Weighted clusters for a Kitaev–Heisenberg–Γ-type model on a three-coordinated tetragonal net, K = (1, 1), J = 1, Γ = −0.3

Spins 1/2 with Pauli matrices σ = (X, Y, Z) sit on an infinite three-coordinated tetragonal net. Its 3D cell has eight sites (A1 to A8), and A7(−1,0,0) is A7 shifted by (−1,0,0) cells. Each cell's twelve bonds form two symmetry classes:
class 1, K₁ = 1: x-bonds A1–A6, A2–A7, A3–A5, A4–A8; y-bonds A1–A3, A2–A4, A5–A6, A7–A8 (making squares)
class 2, K₂ = 1: z-bonds A1–A2, A3–A7(−1,0,0), A4–A6(0,−1,0), A5–A8(0,1,1) (making dimers)
H = Σ K σᵞᵢσᵞⱼ + J Σ σᵢ·σⱼ + Γ Σ (σᵅᵢσᵝⱼ + σᵝᵢσᵅⱼ) counts each bond once, with J = 1 and Γ = −0.3. Here γ is the bond's own axis, and α and β are the other two. Bound the ground-state energy per site, e.

Bounds are rounded outwards (lower ones down, upper ones up). Gaps and percentages come from the printed numbers.

Let k₁, k₂ be the means of ⟨σᵞσᵞ⟩ over each class, c₁, c₂ those of ⟨σ·σ⟩ over each class and g₁, g₂ those of ⟨σᵅσᵝ + σᵝσᵅ⟩ over each class. Then e = k₁ + 0.5 k₂ + c₁ + 0.5 c₂ − 0.3 g₁ − 0.15 g₂. A symmetry that permutes the bonds' axes permutes X, Y and Z with them, by a rotation that includes time reversal if the permutation is odd. One bond is diagonal in Bell states, with levels −4, 0, 2.6, 1.4. Term by term, e ≥ −(3/2) × 4 = −6.0000.

Any state bounds e from above. These repeat a unit along the given cell vectors, perhaps with commuting or disjoint gates on top, so that interval arithmetic can evaluate them on the infinite lattice.
optimized unit | repeated by | e ≤
eight unentangled spins | (1,0,0) (0,1,0) (0,0,1) | −2.15 + 10⁻⁶
eight spins with 12 commuting gates exp(−iθSᶻSᶻ), one a bond, in local axes | (1,0,0) (0,1,0) (0,0,1) | −2.8397
one 16-site cluster | (1,1,2) (1,0,0) (0,1,0) | −2.8583
one 16-site cluster joined by four 4-site gates | (1,1,0) (1,0,1) (0,1,1) | −2.9627

For Anderson's cluster bound, spread one cell's total couplings, 8 for k₁, 4 for k₂, 8 for c₁, 4 for c₂, −2.4 for g₁ and −1.2 for g₂, over the matching terms in a cluster, to make an operator W. Averaged over its symmetry copies, ⟨W⟩ = 8e in the ground state, so e ≥ λ/8 for its lowest eigenvalue λ. The weights can be tuned, and other terms added with weights that cancel over equivalent places, since neither changes that average. These are five of 32 clusters tried with tuned weights, each the best trade-off of bound and simplicity in its size range, except IV, picked as a weaker contrast:
I, A1 with its three neighbours and one further site: A1, A2, A3, A6, A5
II, A1 with its three neighbours and three further sites: A1, A2, A3, A6, A5, A4(0,1,0), A7(−1,0,0)
III, a class-1 square with its four neighbours: A1, A3, A5, A6, A2, A4(0,1,0), A7(−1,0,0), A8(0,1,1)
IV, a class-2 bond with its four neighbours and two further sites: A1, A2, A3, A4, A6, A7, A5, A8
V, a class-2 bond with its four neighbours and four further sites: A1, A2, A4, A7, A6, A3, A8, A5, A3(1,0,0), A4(0,1,0)

The table has certified lower bounds on e, with the number of free weights in brackets. The gap is from a row's best bound to the best trial state's energy, relative to that energy's magnitude, 2.9627.
cluster | sites | bonds by class | equal weights | tuned weights | added pair terms | added four-site terms | gap | seconds
I | 5 | 4+1 | −3.6864 | −3.3869 (3) | −3.3517 (22) | −3.3513 (49) | 13% | 0.4
II | 7 | 4+3 | −3.2992 | −3.2660 (6) | −3.2453 (65) | not run | 9.5% | 4
III | 8 | 4+4 | −3.2459 | none free | −3.2453 (1) | not run | 9.5% | 0.1
IV | 8 | 8+1 | −3.6658 | −3.3007 (3) | −3.2378 (21) | not run | 9.3% | 0.8
V | 10 | 8+3 | −3.4874 | −3.2053 (12) | not run | not run | 8.2% | 2
On V, tuned weights close 54% of the gap from −3.4874.

Number the sites of V from 1 to 10. Each row's terms share its weight evenly.
for | terms | equal weight | mean in a ground state of that W | tuned weight
k₁ | 1–5, 2–4 | 2 | −0.337 | 3.6
k₁ | 1–6, 2–3 | 2 | −0.438 | 2.3
k₁ | 3–7, 6–8 | 2 | −0.804 | 0.8
k₁ | 4–7, 5–8 | 2 | −0.391 | 1.3
k₂ | 1–2 | 4/3 | −0.677 | 2.4
k₂ | 4–9, 5–10 | 8/3 | −0.820 | 1.6
c₁ | 1–5, 2–4 | 2 | −0.978 | 4.1
c₁ | 1–6, 2–3 | 2 | −1.214 | 2.6
c₁ | 3–7, 6–8 | 2 | −2.426 | 0.1
c₁ | 4–7, 5–8 | 2 | −1.076 | 1.2
c₂ | 1–2 | 4/3 | −2.037 | 2.9
c₂ | 4–9, 5–10 | 8/3 | −2.467 | 1.1
g₁ | 1–5, 2–4 | −0.6 | 0.067 | −1.5
g₁ | 1–6, 2–3 | −0.6 | 0.076 | −0.9
g₁ | 3–7, 6–8 | −0.6 | 0.031 | 0.1
g₁ | 4–7, 5–8 | −0.6 | 0.075 | −0.1
g₂ | 1–2 | −0.4 | 0.043 | −1
g₂ | 4–9, 5–10 | −0.8 | 0.029 | −0.2
Equal weights let c₁ be −2.426 on 3–7 but −0.978 on the equivalent 1–5. Tuning gives these two terms the weights 0.050 and 2.1, and both means become −1.587 in a mixture of the tuned W's lowest states. With these rounded weights, interval Cholesky factorization proves W ≥ −25.6464, so e ≥ −3.2058. The table's −3.2053 comes from a separate certificate, with the weights tuned to seven decimals.

The best lower bound is the table's entry for V with tuned weights, whose certificate isn't printed. So −3.2053 ≤ e ≤ −2.9627, which is 0.8127 to 1.0553 below the unentangled state's −2.15. Diagonalizing 16 sites with periods (1,1,0) (1,0,1) (0,1,1) gives an uncertified −3.0676.
uncertified mean | optimum of cluster V | best trial state | difference × coefficient in e
k₁ | −0.5423 | −0.4804 | 0.0619
k₂ | −0.5286 | −0.5204 | 0.0041
c₁ | −1.5877 | −1.5649 | 0.0228
c₂ | −1.5431 | −1.2120 | 0.1656
g₁ | 0.0901 | 0.2079 | −0.0353
g₂ | 0.0824 | −0.0745 | 0.0235
The last column adds up to 0.2426, which is cluster V's gap.

Reusing cluster III, without added terms, at other values of Γ gives these bounds, beside some of its uncertified means:
Γ | e ≥ | g₁ | g₂
−0.9 | −3.3674 | 0.17 | 0.21
−0.7 | −3.3165 | 0.14 | 0.17
−0.5 | −3.2755 | 0.11 | 0.13
−0.1 | −3.2298 | 0.03 | 0.03
0.1 | −3.2300 | −0.03 | −0.03
0.5 | −3.2909 | −0.17 | −0.19
Used as a trial state at another Γ, the original ground state has energy e + (g₁ + 0.5 g₂)(Γ + 0.3), which can't be below that row's bound. Since e ≤ −2.9627, Γ = 0.5 gives g₁ + 0.5 g₂ ≥ (−3.2909 + 2.9627)/0.8 ≥ −0.411 and Γ = −0.9 gives g₁ + 0.5 g₂ ≤ (−3.3674 + 2.9627)/(−0.6) ≤ 0.675.